One electron in CLi₃¹⁴⁺, with neighbouring nuclei 0.8 bohr apart

Nuclei of charges 6, 3, 3 and 3 are fixed at the corners of a regular tetrahedron of edge 0.8 bohr. In atomic units and in the continuum, an electron has h = −∇²/2 − Σ Zₖ/rₖ. Bound its lowest level E.

Final and intermediate bounds are rounded outwards (lower ones down, upper ones up), with their coefficients rounded in the safe direction. Gaps come from the printed bounds.

1. The united atom. With kinetic shares 2/5, 1/5, 1/5, 1/5, h is an average of atoms of charge 15, so E ≥ −15²/2 = −112.5.

2. One function on each nucleus. With K = (κ² − ∇²)/2, each 1/rₖ is K/κ on e^(−κrₖ) and at most K/(2κ) on its K-orthogonal complement (Coulomb Sturmians). In K's inner product their normalized overlap is S = (1 + κd)e^(−κd) at distance d. So h's nth level is at least −κ²/2 if Σ Zₖ + λₙ ≤ 2κ, where λₙ is the nth largest eigenvalue of SₖₗZₗ.
At κ = 10.6, S is at most 0.0020 (d = 0.8), and λ₁ is at most the largest row sum with the weights 1, 0.01, 0.01, 0.01:
nucleus 1: 6 + 0.09·0.0020 ≤ 6.001
nuclei 2, 3 and 4: 3 + (6.06·0.0020)/0.01 = 4.212
As 15 + 6.001 ≤ 2·10.6, E ≥ −10.6²/2 = −56.18.

3. A ball around each nucleus. For any vector field F, −∇² ≥ div F − F². Take F outward, of size Z(1 − x²) with x = r/a, in disjoint balls of radius a, and zero outside. In a ball that leaves the potential −W, with W ≤ Z²(1 − x²)²/2 + 2Zx/a + Σ Zₖ/(dₖ − ax), summed over the other nuclei at distances dₖ. That sum is convex, so it lies below its chord. The resulting quartic is convex for x ≥ 0.6, and below that x² − x⁴/2 ≥ 0.82x². Outside the balls the attraction is harmonic, so it peaks on a surface, where it's below W. Hence E ≥ −max W.
Nucleus 1, a = 0.44: the chord runs from 9/0.8 = 11.25 to 9/0.36 = 25, so
W ≤ 29.25 + 41.03x − 36x² + 18x⁴ ≤ max(29.25 + 0.6·41.03 − 0.36·29.52, 52.28) = 52.28.
Nuclei 2, 3 and 4, a = 0.36: the chord runs from 12/0.8 = 15 to 12/0.44 ≤ 27.28, so
W ≤ 19.5 + 28.95x − 9x² + 9x⁴/2 ≤ max(19.5 + 0.6·28.95 − 0.36·7.38, 43.95) = 43.95.
So E ≥ −52.28.

4. A trial state. Put e^(−s) at nucleus 1, with s = 6r. Its kinetic energy is (1/2)·6², and its potential is 6·v(s), with v = 1/s − (1/s + 1)e^(−2s).
Charge 6 at the centre: v = 1.
Charge 9 at distance 0.8: s = 4.8 and v ≥ 0.20825.
So E ≤ (1/2)·6² − 6·(6 + 9·0.20825) ≤ −29.24.

Result: −52.28 ≤ E ≤ −29.24. Relative to the trial state's total binding, 29.24, the gaps are 285% (united atom), 92.1% (Sturmians) and 78.8% (balls). The nuclei repel by 81/0.8 = 101.25, so the total is at least 48.97, above the −18 of separated nuclei.

Second case. Nuclei of charges 6, 3, 3 and 3 are fixed at the corners of a regular tetrahedron of edge 1.2 bohr.

1. The united atom. As in the last case.

2. A ball around each nucleus.
Nucleus 1, a = 0.66: the chord runs from 9/1.2 = 7.5 to 9/0.54 ≤ 16.67, so
W ≤ 25.5 + 27.36x − 36x² + 18x⁴ ≤ max(25.5 + 27.36²/(4·29.52), 34.86) = 34.86.
Nuclei 2, 3 and 4, a = 0.54: the chord runs from 12/1.2 = 10 to 12/0.66 ≤ 18.19, so
W ≤ 14.5 + 19.31x − 9x² + 9x⁴/2 ≤ max(14.5 + 0.6·19.31 − 0.36·7.38, 29.31) = 29.31.
So E ≥ −34.86.

3. A trial state. Put e^(−s) at nucleus 1, with s = 6r. Its kinetic energy is (1/2)·6², and its potential is 6·v(s), with v = 1/s − (1/s + 1)e^(−2s).
Charge 6 at the centre: v = 1.
Charge 9 at distance 1.2: s = 7.2 and v ≥ 0.13888.
So E ≤ (1/2)·6² − 6·(6 + 9·0.13888) ≤ −25.49.

Result: −34.86 ≤ E ≤ −25.49. Relative to the trial state's total binding, 25.49, the gaps are 341% (united atom) and 36.8% (balls). The nuclei repel by 81/1.2 = 67.5, so the total is at least 32.64, above the −18 of separated nuclei.

Third case. Nuclei of charges 6, 3, 3 and 3 are fixed at the corners of a regular tetrahedron of edge 1.65 bohr.

1. The united atom. As in the last case.

2. A ball around each nucleus.
Nucleus 1, a = 0.9075: the chord runs from 9/1.65 ≤ 5.455 to 9/0.7425 ≤ 12.13, so
W ≤ 23.455 + 19.90x − 36x² + 18x⁴ ≤ max(23.455 + 19.90²/(4·29.52), 25.355) ≤ 26.81.
Nuclei 2, 3 and 4, a = 0.7425: the chord runs from 12/1.65 ≤ 7.273 to 12/0.9075 ≤ 13.23, so
W ≤ 11.773 + 14.04x − 9x² + 9x⁴/2 ≤ max(11.773 + 0.6·14.04 − 0.36·7.38, 21.313) ≤ 21.32.
So E ≥ −26.81.

3. A trial state. Put e^(−s) at nucleus 1, with s = 6r. Its kinetic energy is (1/2)·6², and its potential is 6·v(s), with v = 1/s − (1/s + 1)e^(−2s).
Charge 6 at the centre: v = 1.
Charge 9 at distance 1.65: s = 9.9 and v ≥ 0.10101.
So E ≤ (1/2)·6² − 6·(6 + 9·0.10101) ≤ −23.45.

Result: −26.81 ≤ E ≤ −23.45. Relative to the trial state's total binding, 23.45, the gaps are 380% (united atom) and 14.3% (balls). The nuclei repel by 81/1.65 ≥ 49.09, so the total is at least 22.28, above the −18 of separated nuclei.